Young-diagram inequalities for the SU(4) distorted diamond chain

For each n ∈ ℤ, the sites aₙ, bₙ and cₙ have four states (colours), P swaps two sites, and

H = Σₙ [P(aₙ, bₙ) + P(cₙ, aₙ₊₁) − 2 P(bₙ, cₙ) + 2 [P(aₙ, cₙ) + P(bₙ, aₙ₊₁)]].

Bound the ground-state energy per cell, e, in exact rationals.

Bounds and percentage ranges are rounded outwards (lower ends down, upper ends up). The gap and percentages come from the printed bounds.

Averaged over n, let x = ⟨P(aₙ, bₙ) + P(cₙ, aₙ₊₁)⟩/2, y = ⟨P(bₙ, cₙ)⟩ and z = ⟨P(aₙ, cₙ) + P(bₙ, aₙ₊₁)⟩/2, so that e = 2x − 2y + 4z. A block here is two groups of sites, with one coupling inside each and one between them. The sum P(A) of all swaps in a group equals Σ(column − row) over the boxes of its Young diagram, which has at most four rows and is written by row lengths. The swaps across are P(A; B) = P(A ∪ B) − P(A) − P(B), and α⊗β → γ gives the diagrams of A, B and A ∪ B. A block's lowest level, averaged over its images under the lattice's symmetries, is a linear inequality on the means, and a linear program combines these.

Single bonds give x ≥ −1, y ≤ 1 and z ≥ −1, so e ≥ −2 − 2 − 4 = −8.

Blocks of three sites:
- 2P(b₁, c₁; a₁) − P(b₁, c₁) is least for [11]⊗[1] → [111], at 2(−3 + 1) − (−1) = −3, tied with [2]⊗[1] → [21], so 2x − y + 2z ≥ −3 (the last optimum had −5).
Then e = (2x − y + 2z) − y + 2z ≥ −3 − 1 − 2 = −6. An optimal point is x = 0, y = 1, z = −1. Such blocks of four, five or six gain nothing in x, y and z alone.

All two-group blocks of up to six among seven consecutive sites (ordered a₁, b₁, c₁, a₂, …), with 12 unknowns, stay at −6.

From above, take products of antisymmetrized blocks. A swap is −1 inside one, and between blocks its mean is the chance of equal colours. Periods of 1, 2, 3 and 4 cells were searched.
- Single sites, repeated every cell: give colour 1 to a₁ and colour 2 to b₁, c₁. Then x = 0, y = 1 and z = 0, so e ≤ −2.
- Pairs, repeated every two cells: antisymmetrize a₂c₂ in colours {1, 2} and b₂a₃ in colours {1, 2}; give colour 3 to b₁, c₁. Then x = (2×0 + 2×1/2)/4 = 1/4, y = (1 + 1/2)/2 = 3/4 and z = (2×0 − 2×1)/4 = −1/2, so e ≤ −3.
- Up to four sites, repeated every cell: antisymmetrize b₁a₂c₂ in colours {1, 2, 3}. Then x = 1/3, y = 1/3 and z = −1, so e ≤ −4.

Numerically, weighted clusters of 8 sites certify e ≥ −5.2803 (2 s for the best cluster tried), and a matrix-product state of bond dimension 32 certifies e ≤ −5.2763 (26 s). The gap between the rational bounds −6 and −4 is 2.00, about 32% of the best upper bound's depth below the infinite-temperature energy of 1. By the numerical bounds, the rational lower bound's own error is 35 to 37% of that gap.

The matrix-product state has x = −0.2135, y = 0.9306 and z = −0.7470 (uncertified). Its excess over −6 is the sum of each inequality's slack times its multiplier:

inequality | slack | multiplier | product
2x − y + 2z ≥ −3 | 0.1484 | 1 | 0.1484
y ≤ 1 | 0.0694 | 1 | 0.0694
z ≥ −1 | 0.2530 | 2 | 0.5060

These products, from the rounded means, add up to 0.7238.

With coupling J on the z bonds, e = 2x − 2y + 2Jz. The inequalities above give:

J | optimal x, y, z | e ≥
0 to 1 | −1, 1, 0 | −4
1 to 8 | 0, 1, −1 | −2 − 2J